A moment bootstrap for the attractive Hubbard model on the square lattice with flux π at n = 1/4

Spin-½ electrons move on an infinite two-dimensional lattice with sites A and B in each cell. Each cell's bonds, with the far end's cell offset in brackets, are of two types:
  α: A–B, B–A(1,0), with t = 1
  β: A–A(0,1), with t = 1; B–B(0,1), with t = −1
Each site has four bonds.

  H = −Σ_bonds t T_ij + Σ_sites U d_i,

with T_ij = Σ_σ (c†_iσ c_jσ + h.c.), n_i = n_i↑ + n_i↓ and d_i = n_i↑ n_i↓. Here U = −4. There are n = 1/4 electrons per site, or 1/2 per cell, and e is the ground-state energy per site. Which families of operators raise the lower bound on e most?

Bounds on e are rounded outwards (lower ones down, upper ones up). Gaps and percentages come from the rounded bounds.

For any operators O_a, the matrix ⟨O_a† O_b⟩ is positive semidefinite. The expectation values (moments) of a ground state averaged over the symmetries of H obey this. So the least energy of all symmetric moments that do, and that have the given density, is a lower bound, which a sum of squares certifies. Symmetries may change signs of c, so within a type a hopping on a bond of opposite t counts with a minus sign. Sites are named by position, so B10 is site B of cell (1,0). The equation of motion
  [c↑(A11), H] = −[c↑(B01) + c↑(A10) + c↑(B11) + c↑(A12)] − 4 n↓(A11) c↑(A11)
suggests which O to try.

Positive density matrices on single bonds, kept throughout, give e ≥ −1.28078. At that optimum the amplitudes g = ⟨c†_i↑ c_j↑⟩ around a site have Σg² = 4 × 0.121² ≈ 0.059, within Pauli's limit ⟨n↑⟩(1 − ⟨n↑⟩) = 0.125 × 0.875 ≈ 0.109. Operators are taken from windows: those of radius 0 to 4, counted in bonds, around the site A00 hold 1, 5, 13, 25 and 41 sites. Taking as O every c_i and c†_i in the largest window gives −1.09577. That optimum has Σg² = 4 × 0.082² ≈ 0.027. The site is empty, spin up, spin down or doubly occupied with probabilities 0.860, 0.015, 0.015 and 0.110, for which Cauchy–Schwarz allows 0.015(√0.860 + √0.110)² ≈ 0.024, so no state has these moments. Adding b_iσ = (2n_i,−σ − 1)c_iσ gives −0.89890. With windows of radius 0, 1, 2, 3 and 4 this bound is −1.28078, −1.00034, −0.91847, −0.89986 and −0.89890.

Upper bounds come from trial states. Uncorrelated sites, filled at random so as to minimize just the on-site terms, have energy −0.5. A BCS state (on-site pair amplitudes up to 0.25) gives e ≤ −0.82187. Separate strips holding 7/8 of the bonds, in matrix-product states of bond dimension 50, give e ≤ −0.80545. A gap is the distance from a lower bound to −0.82187, relative to the energy −0.5 + 0.82187 = 0.32187 gained over the uncorrelated sites.

Each round now tries every remaining family and keeps the best. One-site operators fill the window of radius 2, and the others that of radius 1, which has 4 bonds. Here a pair i, j is a bond; a triple i, j, k is any three connected sites; l is two bonds from i; ñ_i = n_i − 1; S is the spin. Adjoints and all spin components are included. The 4-site ρ is the density matrix of the sites A00 B00 A01 B01. A ground state also has ⟨[H, O]⟩ = 0, which is tried for number-conserving O of low degree whose equation needs no new moments. Trials above a size limit were skipped. Each entry is the rise of the rounded lower bound, in percent of the distance 0.07703 from −0.89890 to the upper bound, and 0 stands for anything under 0.05.
family | new moments at first | round 1 | round 2 | round 3 | round 4 | round 5 | round 6
{n_i, n_i², S_i, c†_i c_j} | 87 | 0 | 2.3 | 0 | 0 | 0 | 0
{c_i c_i, c_i c_j} | 28 | 0 | 0 | 0 | 0 | 0 | 0
ñ_i c_j | 124 | 42.8 | kept | kept | kept | kept | kept
S_i c_j | 124 | 37.5 | 5.8 | 6.2 | kept | kept | kept
c†_i c_j c_j | 123 | 5.2 | 11.6 | kept | kept | kept | kept
{c†_i b_j, b†_i b_j} | 37 | 0 | 0 | 0 | 0 | 0 | 0
c†_i c_j c_k | 808 | 0.1 | 7.8 | 5.3 | 4.2 | kept | kept
ñ_i ñ_j c_k | 506 | 0 | 0.6 | 0.2 | 0.1 | not tried | not tried
c_i c_l | 17 | 0 | 0 | 0 | 0 | 0 | 0
ñ_i c_l | 198 | 0 | 1.9 | 1.0 | 0.8 | 0.2 | 0.1
S_i c_l | 201 | 0 | 0 | 0 | 0.3 | 0.1 | 0
S_i S_l | 12 | 0 | 0 | 0 | 0 | 0 | 0
4-site ρ | 263 | 2.2 | 1.1 | 0.9 | 0.5 | 0.1 | 0.1
⟨[H, O]⟩ = 0 | 0 | 0 | 0 | 0 | 1.5 | 0.9 | kept
Once ñ_i c_j is in, the gain from c†_i c_j c_k grows from 0.1% to 7.8%. Once ñ_i c_j is in, the gain from c†_i c_j c_j grows from 5.2% to 11.6%. Most of what S_i c_j offered in round 1 is also supplied by ñ_i c_j.

In the ladder each row adds to those above it. The last columns are some uncertified means at one optimum. Sums and limits use their unrounded values.
added | moments | largest matrix | seconds for this solve alone | lower bound | gap | d_i | T_ij on α | T_ij on β | S_i·S_j on α | S_i·S_j on β | Σg² | its Cauchy–Schwarz limit
bonds only | 18 | 4 | <0.1 | −1.28078 | 143% | 0.078 | 0.485 | 0.485 | −0.071 | −0.071 | 0.059 | 0.067
c_i | 50 | 41 | <0.1 | −1.09577 | 85% | 0.110 | 0.329 | 0.329 | −0.023 | −0.023 | 0.027 | 0.024
b_i | 124 | 82 | 0.3 | −0.89890 | 24% | 0.085 | 0.280 | 0.280 | −0.014 | −0.014 | 0.020 | 0.059
ñ_i c_j | 248 | 90 | 0.4 | −0.86595 | 14% | 0.078 | 0.277 | 0.277 | −0.025 | −0.025 | 0.019 | 0.066
c†_i c_j c_j | 373 | 98 | 0.7 | −0.85698 | 11% | 0.076 | 0.277 | 0.277 | −0.017 | −0.017 | 0.019 | 0.069
S_i c_j | 498 | 106 | 1 | −0.85221 | 9.4% | 0.077 | 0.272 | 0.272 | −0.014 | −0.014 | 0.019 | 0.068
c†_i c_j c_k | 1262 | 142 | 6 | −0.84895 | 8.4% | 0.077 | 0.270 | 0.270 | −0.015 | −0.015 | 0.018 | 0.067
⟨[H, O]⟩ = 0 | 1262 | 142 | 6 | −0.84823 | 8.2% | 0.076 | 0.272 | 0.272 | −0.015 | −0.015 | 0.018 | 0.069
ñ_i c_l | 1461 | 154 | 9 | −0.84814 | 8.2% | 0.076 | 0.272 | 0.272 | −0.015 | −0.015 | 0.018 | 0.068
A spin with four neighbours has Σ_j S_i·S_j ≥ −1.5. In the row 'c_i', a site holds a spin with probability 0.030, which allows −0.045, yet the sum is −0.092. The later rows respect this to 0.01.

From the bound −0.84814 after round 6, leaving out c_i costs 0.07155; b_i costs 0.01059; S_i c_j costs 0.00422; c†_i c_j c_j costs 0.00397; ñ_i c_j costs 0.00306; c†_i c_j c_k costs 0.00261; ⟨[H, O]⟩ = 0 costs 0.00066; ñ_i c_l costs 0.00009.

The gap 0.02627 of the best bound splits among the terms of H by the difference of their uncertified means (each T as on the first bond of its type):
term | coefficient per site | mean in the bound | in the best trial state | part of the gap
d_i | −4 | 0.0762 | 0.0787 | −0.010
T_ij on α bonds | −1 | 0.2716 | 0.2535 | 0.018
T_ij on β bonds | −1 | 0.2716 | 0.2535 | 0.018

Result: −0.84814 ≤ e ≤ −0.82187, a gap of 8.2%.